32 particles with the Coulomb repulsion 1/r in a periodic 3D cell

32 identical classical particles lie in a periodic cell of volume 32, which is a right prism over a 60° rhombus, with c/a = √(8/3). They and their images interact by v(r) = 1/r, in a uniform neutralizing background. Enclose e₀, the least value of the energy per particle e.

Bounds are rounded outwards (lower ones down, upper ones up). Gaps come from the printed bounds.

The edges are 2.828, 2.828, 4.619, and the wave exp(2πik·x) with indices (n₁ n₂ n₃) has k² = q/192, where q = 32n₁² + 32n₂² + 9n₃² − 32n₁n₂. Take Ewald's split v = s + w with s = erfc(√π r)/r, and let a hat denote the Fourier transform. Then e = b + ½ Σ s(r) + ½ Σ m ŵ(k). The first sum is over a particle's partners and images, averaged over particles, and the second over k ≠ 0, with m = |Σ exp(2πik·x)|²/1024. The constant is b = [−ŝ(0) − w(0)]/2 = −1.5. Both sums are nonnegative, and a particle's own images give 1.42×10⁻¹², so e₀ ≥ −1.5000.

A Bravais lattice fits if its reciprocal basis has integer indices with determinant ±32. The best found are:
basis | q | first three r (partners) | ½ Σ s | ½ Σ m ŵ | e, at most
(1 −2 0) (1 2 4) (1 2 −4) | 224, 240, 240 | 1.099 (8), 1.155 (2), 1.225 (2) | 0.0267 | 0.0296 | −1.4437
(1 3 0) (2 −1 1) (1 −1 −4) | 224, 233, 240 | 1.037 (2), 1.096 (2), 1.099 (2) | 0.02744 | 0.02992 | −1.4426
(0 2 3) (1 0 5) (2 2 −3) | 209, 257, 209 | 1.081 (4), 1.085 (2), 1.128 (4) | 0.0279 | 0.0314 | −1.4407
(2 0 −3) (1 −2 1) (3 2 1) | 209, 233, 233 | 1.022 (4), 1.191 (4), 1.195 (2) | 0.0296 | 0.0321 | −1.4383
None of 304 numerical descents beats the first.

Following Delsarte and Yudin, move a function g(x) = Σ g_k cos(2πk·x)/32 from the first sum to the second. Both stay nonnegative if g lies below s summed over images and g_k ≥ −ŵ(k), and the bound rises by [g₀ − g(0)]/2. Linear programs find g, and Taylor bounds on boxes prove the inequality. Gaps are relative to the 0.0563 between b and the upper bound. Unused waves have g_k = 0, so their ½ Σ m ŵ is dropped, which is listed for the best trial on the same scale. The relaxed (dual) optimum can give an unused wave an impossible m ≤ −0.002, and the first with k² < 5.5 is named.
q up to | waves | lower bound | gap | dropped | violated | seconds
68 | 34 | −1.4921 | 86% | 53% | m(0 0 3) = −0.67 | 0.2
137 | 96 | −1.4796 | 64% | 53% | m(0 0 4) = −0.51 | 0.3
233 | 184 | −1.4742 | 54% | 28% | m(3 3 2) = −0.048 | 0.6
465 | 536 | −1.4473 | 6.4% | under 0.1% | m(1 1 7) = −0.073 | 1.4
689 | 940 | −1.4468 | 5.5% | under 0.1% | m(2 2 8) = −0.036 | 5.5
932 | 1448 | −1.4467 | 5.3% | under 0.1% | m(5 5 4) = −0.074 | 8.4
So −1.4467 ≤ e₀ ≤ −1.4437.

Some waves of the best certificate, with m averaged over those related by symmetry (uncertified; 0 means zero within the solvers' tolerance):
indices | number | q | k | ŵ | ŵ + g_k | m, relaxed | m, trial
(0 0 1) | 2 | 9 | 0.217 | 5.86 | 5.90 | 0 | 0
(1 1 0) | 6 | 32 | 0.408 | 1.13 | 1.14 | 0 | 0
(0 0 2) | 2 | 36 | 0.433 | 0.942 | 0.947 | 0 | 0
(2 2 0) | 6 | 128 | 0.816 | 0.0588 | 0.0420 | 0 | 0
(2 1 2) | 12 | 132 | 0.829 | 0.0534 | 0.0367 | 0 | 0
(2 2 1) | 12 | 137 | 0.845 | 0.0474 | 0.0310 | 0 | 0
(0 0 4) | 2 | 144 | 0.866 | 0.0402 | 0.0224 | 0 | 0
(2 2 2) | 12 | 164 | 0.924 | 0.0255 | 0.0112 | 0 | 0
(1 1 4) | 12 | 176 | 0.957 | 0.0195 | 0.00677 | 0 | 0
(2 1 3) | 12 | 177 | 0.960 | 0.0191 | 0.00593 | 0 | 0
(2 2 3) | 12 | 209 | 1.043 | 0.00957 | 0 | 0.0015 | 0
(3 2 0) | 12 | 224 | 1.080 | 0.00698 | 0 | 0.10 | 0.33
(0 0 5) | 2 | 225 | 1.083 | 0.00684 | 0 | 0.0068 | 0
(3 2 1) | 24 | 233 | 1.102 | 0.00580 | 0 | 0.094 | 0
(2 1 4) | 12 | 240 | 1.118 | 0.00502 | 0 | 0.20 | 0.33
(1 1 5) | 12 | 257 | 1.157 | 0.00355 | 0 | 0.14 | 0
(3 2 2) | 24 | 260 | 1.164 | 0.00334 | 0 | 0.11 | 0
(2 2 4) | 12 | 272 | 1.190 | 0.00262 | 0 | 0.16 | 0.33
(3 3 0) | 6 | 288 | 1.225 | 0.00191 | 0 | 0.069 | 0
(3 3 1) | 12 | 297 | 1.244 | 0.00160 | 0.00031 | 0 | 0
Over all waves, and from unrounded values, the trial's ½ Σ (ŵ + g_k) m is 1% of the gap, and its pairs' s − g is the rest.

The infinite bcc crystal has e = −1.4442. That lies within the enclosure, so no frustration is proved.